E⊗e Jahn–Teller model with spin–orbit splitting and split frequencies: which of two sectors lies lower

A doublet (σz = ±1, σ₊ = σ₋† = |↑⟩⟨↓|) couples to the two circular components a and b of an untruncated vibration. In units of a's quantum,
H = a†a + 1.25b†b + σz + 1.5(aσ₊ + a†σ₋) + 1.5(b†σ₊ + bσ₋).
E₁ is the lowest energy among the states that H connects to |0,0,↓⟩ (no quanta in a, none in b), and E₂ the same for |0,0,↑⟩. Enclose E₂ − E₁.

Bounds are rounded outwards (lower ones down, upper ones up), and pivots are rounded down. Gaps come from the printed numbers.

First sector. aσ₊ annihilates |0,0,↓⟩, and b†σ₊ and a†σ₋ alternately generate |0,0,↓⟩, |0,1,↑⟩, |1,1,↓⟩, |1,2,↑⟩, |2,2,↓⟩, …. In this chain d(n) = ⟨n|H|n⟩ and β(n) = ⟨n−1|H|n⟩², counting sites from 0.
|j,j,↓⟩: d(2j) = j + 1.25j − 1 = 2.25j − 1, β(2j) = 2.25j.
|j,j+1,↑⟩: d(2j+1) = j + 1.25(j+1) + 1 = 2.25j + 2.25, β(2j+1) = 2.25(j+1).
Thus d = −1, 2.25, 1.25, 4.5, 3.5, 6.75, 5.75, 9, … and β = 0, 2.25, 2.25, 4.5, 4.5, 6.75, 6.75, 9, ….

Second sector. bσ₋ annihilates |0,0,↑⟩, and a†σ₋ and b†σ₊ alternately generate |0,0,↑⟩, |1,0,↓⟩, |1,1,↑⟩, |2,1,↓⟩, |2,2,↑⟩, ….
|j,j,↑⟩: d(2j) = j + 1.25j + 1 = 2.25j + 1, β(2j) = 2.25j.
|j+1,j,↓⟩: d(2j+1) = (j+1) + 1.25j − 1 = 2.25j, β(2j+1) = 2.25(j+1).
Thus d = 1, 0, 3.25, 2.25, 5.5, 4.5, 7.75, 6.75, … and β = 0, 2.25, 2.25, 4.5, 4.5, 6.75, 6.75, 9, ….

In the first sector, ψ = (50, −25, 17, −7, 3) has Σψ² = 3472 and Σdψ² = −2500 + 1406.25 + 361.25 + 220.5 + 31.5 = −480.5, and the links subtract 2(1250√2.25 + 425√2.25 + 119√4.5 + 21√4.5) ≥ 5618.9, so ⟨H⟩ ≤ (−480.5 − 5618.9)/3472 ≤ −1.756. For any weight q > 0, a link can lower the energy by at most qψ(n)² + (β/q)ψ(n−1)², by a completed square. So H ≥ diag R, with R(n) = d(n) − q(n) − β(n+1)/q(n+1) and q(0) = 0. In the second sector, q(2j) = 1.5j and q(2j+1) = 1.5(j+1) give
R(2j) = 2.25j + 1 − 1.5j − 1.5 = 0.75j − 0.5,
R(2j+1) = 2.25j − 1.5(j+1) − 1.5 = 0.75j − 3.
Beyond site 5, R(n) ≥ R(7) = −0.75 ≥ x = −1.56, so there the pivots of H − x, eliminated inwards by p(n) = d(n) − x − β(n+1)/p(n+1), are at least q(n). From q(6) = 4.5, rounding down:
p(5): 6.06 − 6.75/4.5 → 4.56
p(4): 7.06 − 6.75/4.56 → 5.579
p(3): 3.81 − 4.5/5.579 → 3.003
p(2): 4.81 − 4.5/3.003 → 3.311
p(1): 1.56 − 2.25/3.311 → 0.88
p(0): 2.56 − 2.25/0.88 → 0.003
All are positive, so E₂ ≥ −1.56 > −1.756 ≥ E₁.

Conversely, for E₂, ψ = (12, −20, 9, −6, 2, −1) has Σψ² = 666 and Σdψ² = 144 + 263.25 + 81 + 22 + 4.5 = 514.75, and the links subtract 2(240√2.25 + 180√2.25 + 54√4.5 + 12√4.5 + 2√6.75) ≥ 1550.4, so ⟨H⟩ ≤ (514.75 − 1550.4)/666 ≤ −1.555. For E₁, q(2j) = 2j and q(2j+1) = 2(j+1) give
R(2j) = 2.25j − 1 − 2j − 1.125 = 0.25j − 2.125,
R(2j+1) = 2.25j + 2.25 − 2(j+1) − 1.125 = 0.25j − 0.875.
Beyond site 4, R(n) ≥ R(6) = −1.375 ≥ x = −1.762, and from q(5) = 6:
p(4): 5.262 − 6.75/6 → 4.137
p(3): 6.262 − 4.5/4.137 → 5.174
p(2): 3.012 − 4.5/5.174 → 2.142
p(1): 4.012 − 2.25/2.142 → 2.961
p(0): 0.762 − 2.25/2.961 → 0.002
Hence 0.196 ≤ E₂ − E₁ ≤ −1.555 + 1.762 = 0.207.

With more digits, and the two gaps' sum relative to the splitting of about 0.202:
last site kept | E₁ | E₂ | both gaps/splitting | decided | time
1 | [−1.88, −1.58] | [−2.25, −1.08] | 7.3 | no | 7 ms
2 | [−1.787, −1.704] | [−2.25, −1.41] | 4.6 | no | 6 ms
4 | [−1.7604, −1.7570] | [−1.5592, −1.5491] | 0.067 | yes | 5 ms
6 | [−1.759549, −1.759482] | [−1.55745, −1.55716] | 0.0018 | yes | 10 ms
8 | [−1.75953466, −1.75953392] | [−1.5573803, −1.5573763] | 2.3e-5 | yes | 7 ms
So 0.2021536 ≤ E₂ − E₁ ≤ 0.2021584 from the last row, against 1 without the coupling. The last row's upper states have ⟨a†a⟩ ≈ 0.111, ⟨b†b⟩ ≈ 0.309 and ⟨σz⟩ ≈ −0.606, against ⟨a†a⟩ ≈ 0.866, ⟨b†b⟩ ≈ 0.204 and ⟨σz⟩ ≈ −0.325 (uncertified).

With the couplings scaled by λ:
λ | E₂ − E₁
0.25 | [0.879, 0.880]
0.5 | [0.642, 0.643]
0.75 | [0.403, 0.404]
1 | [0.202, 0.203]
1.25 | [0.0553, 0.0554]
1.5 | [−0.0355, −0.0354]
2 | [−0.105, −0.104]
Both levels are continuous in λ, so they cross between λ = 1.25 and 1.5.